The head of the 1 ← 0 band of ²⁶Mg¹⁹F⁻

For the ¹Σ⁺ state of ²⁶Mg¹⁹F⁻, let ρ = r/(1.845 Å) > 0 be the scaled bond length and z = 1 − 1/ρ. At rotational quantum number J, in cm⁻¹,

H_J = 0.4513(−d²/dρ² + J(J + 1)/ρ²) + V, V = 165500z² − 227000z³ − 4000z⁴ − 341000z⁵ + 2200000z⁶.

The constant B = 0.4513 belongs to the reduced mass 10.974 u. V was fitted to CCSD(T)/def2-TZVPPD energies from 1.60 to 2.37 Å (rms error 3 cm⁻¹ about its unrounded minimum) and made to keep a single well outside that range; the rounded numbers define H_J.

Its eigenvalues are E(v, J), v = 0, 1, …. The R branch has lines R(J) = E(1, J + 1) − E(0, J). Find a J at which they stop rising and turn back, and prove it. All claims are about this model, not about experiment.

Bounds, including derived ones, are rounded outwards (lower ones down, upper ones up). Widths come from the rounded bounds, not all of which are printed.

An uncertified grid solution has rotational constants B₀ = 0.448635 and B₁ = 0.443292. With m = J + 1 the lines are then near 536.98 + 0.891927m − 0.005343m², highest at J ≈ 82.47. The centrifugal term −4Dm³, with D = 0.4513²/165500 = 1.23×10⁻⁶, moves this to 74.6, and the grid's own lines peak at J = 74. A proof needs opposite signs for

R(74) − R(73) = E(1, 75) − E(1, 74) − E(0, 74) + E(0, 73),
R(75) − R(74) = E(1, 76) − E(1, 75) − E(0, 75) + E(0, 74).

Upper bounds alone decide neither. Sharp lower bounds up to v = 1 need a rough one on v = 2. Sturm's theorem gives V ≥ 99500(z + 0.007)² − 13 on z < 1. This Kratzer potential has the exact levels 99500·1.007²·(1 − g/n²) − 13, with g = 99500/0.4513 = 220474.186 and n = v + ½ + √(g + (J + ½)²). Hence E(2, 73) ≥ 3428.1 (n = 477.764595), E(2, 74) ≥ 3491.6 (n = 477.920273), E(2, 75) ≥ 3555.8 (n = 478.078002) and E(2, 76) ≥ 3620.9 (n = 478.237780).

At J = 75, the 2 functions ρ^(583.3 + k) exp(−570ρ), k = 0, 1, have Ritz values θ = 2789.20, 3295.87, rounded up. The residuals (H − θᵢ)φᵢ of the Ritz vectors have the Gram matrix

G ≈ [191.0, −120.1; −120.1, 721.5].

The distances to 3555.8 are d = 766.6, 259.9. Lehmann's lower bounds are the eigenvalues of the matrix form of Temple's formula,

θᵢδᵢⱼ − Gᵢⱼ/√(dᵢdⱼ) ≈ [2788.95, 0.27; 0.27, 3293.08],

namely E(0, 75) ≥ 2788.94 and E(1, 75) ≥ 3293.08.

The table's first two rows take their upper bounds from ρ^583.3 to ρ^584.3, times exp(−570ρ), and each later row adds one power at either end. Widths of enclosures are relative to 2B = 0.9026, the spacing of lines near the band's origin. Bounds that are not printed are kept to 7 decimals. Lehmann's times leave out optimizing the Kratzer potential and the exponents.

lower bounds | width of E(0, 75) | width of E(1, 75) | R(74) − R(73) | R(75) − R(74) | time
Kratzer | 5850% | 16400% | [−202, 202] | [−201, 202] | 200 ms
Lehmann, 2 functions | 29% | 309% | [−3.1, 3.1] | [−3.2, 3.1] | 20 ms
Lehmann, 4 functions | 0.52% | 287% | [−2.6, 2.7] | [−2.6, 2.6] | 20 ms
Lehmann, 6 functions | 0.037% | 0.72% | [−0.007, 0.008] | [−0.020, −0.005] | 30 ms
Lehmann, 8 functions | 6.6×10⁻⁵% | 0.016% | [0.00066, 0.00093] | [−0.01290, −0.01255] | 30 ms
Lehmann, 10 functions | 1.1×10⁻⁵% | 0.0010% | [0.000801, 0.000821] | [−0.012718, −0.012698] | 40 ms
Lehmann, 12 functions | 1.1×10⁻⁵% | 1.1×10⁻⁵% | [0.0008109, 0.0008114] | [−0.0127085, −0.0127081] | 50 ms

Both signs are first decided with 8 functions. The last row gives

J | E(0, J) | E(1, J + 1) | R(J)
73 | [2659.5037728, 2659.5037729] | [3231.0199115, 3231.0199117] | [571.5161386, 571.5161389]
74 | [2723.8839233, 2723.8839234] | [3295.4008732, 3295.4008733] | [571.5169498, 571.5169500]
75 | [2789.0778483, 2789.0778484] | [3360.5820899, 3360.5820900] | [571.5042415, 571.5042417]

So the R branch of ²⁶Mg¹⁹F⁻ turns back at J = 74, about 34.5 cm⁻¹ above the band's origin. The rigid estimate 82.47 is 8 lines too late, and the corrected one, 74.6, is 1 line too late.

Gaps and ratios use the printed bounds unless stated. Intermediate decimals and uncertified values are each rounded from full precision, but the formula for the lines and both estimates of J use the printed constants.